A random-field ferromagnet on the Shastry–Sutherland lattice, repeating every 24 sites

The infinite Shastry–Sutherland lattice has sites (1,−2), (−2,−1), (2,1), (−1,2), repeated with periods (6,0) and (0,6), with metric R² = x² + y². Spins σ = ±1 have H = −Σ J σσ′ − Σ η σ, with bonds on the pairs at R² = 8 and those at 10. The couplings have periods (18,0) and (0,12). A cell's sites are a (1,−2), b (7,−2), c (13,−2), d (−2,−1), e (4,−1), f (10,−1), g (2,1), h (8,1), i (14,1), j (−1,2), k (5,2), l (11,2), m (1,4), n (7,4), o (13,4), p (−2,5), q (4,5), r (10,5), s (2,7), t (8,7), u (14,7), v (−1,8), w (5,8), x (11,8). Two letters name a bond, which may cross into the next cell. Unless listed, J = 1 and η = 0.

Sample 1: η = −1 on a, j; η = 1 on x; η = 2 on c, k, v, w; η = −3 on e, m, s; η = 3 on h, p, t, u; η = −4 on b, f, o; η = −5 on n, q, r; η = 5 on i.
Sample 2: η = −1 on j, l; η = 1 on c, d, h, w; η = −2 on o, t, x; η = −3 on e; η = −4 on i, q; η = 4 on a; η = −5 on m; η = 5 on f, n.
Sample 3: η = 1 on m; η = 2 on f, j, p; η = −4 on a; η = 4 on k, v; η = −5 on c, n; η = 5 on d.
Sample 4: η = −1 on g, q, s, x; η = −3 on n; η = 4 on a, m; η = 5 on e, i.

Bound each sample's ground-state energy per cell, E₀, over all configurations of the infinite lattice.

Per cell, E = −S + 2W, where S is the sum of the strengths |J| and |η|, and W is that sum over the broken (positive) terms. A path of bonds between opposite fields, written [a…b], must break a bond or an end's field. If such paths are weighted so that those through each term add to at most its strength, their total weight is at most W. Those tried here repeat no letter and have at most 6 terms.

Sample 1 has S = 124. Its shortest candidates have 3 terms ([av], [bh], [bt], [bw], [cf], [ek], [ew], [fh], [fx], [hn], [ij], [io], [jp], [kn], [kq], [mp], [nt], [op], [ou], [qw], [rt], [rx], [sv], [sw]), and the best weights give W ≥ 19. Breaking av, bh, bt, cf, fh, hn, io, mp, nt, op, ou, rt, sv, j, k, w, x in every cell (a single letter is a field) would pay for these, but gives [adi] no break. Allowing up to 4, 5 terms (126, 467 candidates) gives 24, 25.
The certificate puts weight 1 on [bt], [bh], [ew], [ek], [fh], [hn], [io], [kq], [mp], [ou], [op], [qw], [rt], [rx], [sv], [adc], [bwt], [fxu], [fcu], [idj], [ijm], [ilr], [sav], [cxtn], [egjp]. So E₀ ≥ −124 + 2·25 = −74.
Setting σ = +1 only on c, d, i, j, p, u, v breaks ad, av, cf, cx, gj, il, io, jm, mp, op, ou, sv, ux, h, j, k, t, w, x, so W = 25 and E₀ = −74. The shortest paths proved 76% of W.

Sample 2 has S = 102. Its shortest candidates have 3 terms ([ae], [ci], [cx], [di], [dj], [ew], [fl], [fx], [hl], [nq], [nt], [qw], [tw]), and the best weights give W ≥ 8. Breaking ae, fx, nq, nt, c, d, l, w in every cell would pay for these, but gives [asq] no break. Allowing up to 4, 5 terms (71, 281 candidates) gives 17, 18.
The certificate puts weight 1 on [ae], [ci], [dj], [fx], [fl], [nt], [nq], [qw], [asq], [agm], [adi], [fbt], [fcx], [hlo], [nkq], [nro], [ekhn], [ebhf]. So E₀ ≥ −102 + 2·18 = −66.
Setting σ = −1 on the whole cell breaks a, c, d, f, h, n, w, so W = 18 and E₀ = −66. The shortest paths proved 44% of W.

Sample 3 has S = 94. Its shortest candidates have 3 terms ([ad], [av], [cd], [cf], [kn]), and the best weights give W ≥ 5. Breaking ad, av, cd, cf, kn in every cell would pay for these, but gives [asm] no break. Allowing up to 4, 5 terms (26, 89 candidates) gives 12, 14.
The certificate puts weight 1 on [av], [ad], [cd], [cf], [kn], [agm], [aek], [cup], [cij], [kqn], [khn], [cxuv], [fxtn], [nrop]. So E₀ ≥ −94 + 2·14 = −66.
Setting σ = +1 on the whole cell breaks a, c, n, so W = 14 and E₀ = −66. The shortest paths proved 36% of W.

Sample 4 has S = 85. Its shortest candidates have 3 terms ([ag], [as], [eg], [gm], [mq], [ms]), and the best weights give W ≥ 3. Breaking mq, g, s in every cell would pay for these, but gives [asq] no break. Allowing up to 4, 5 terms (22, 91 candidates) gives 6, 7.
The certificate puts weight 1 on [as], [gm], [mq], [ekn], [icx], [ilhn], [msqn]. So E₀ ≥ −85 + 2·7 = −71.
Setting σ = +1 on the whole cell breaks g, n, q, s, x, so W = 7 and E₀ = −71. The shortest paths proved 43% of W.

All this took 0.2 s, with the cell's paths already listed.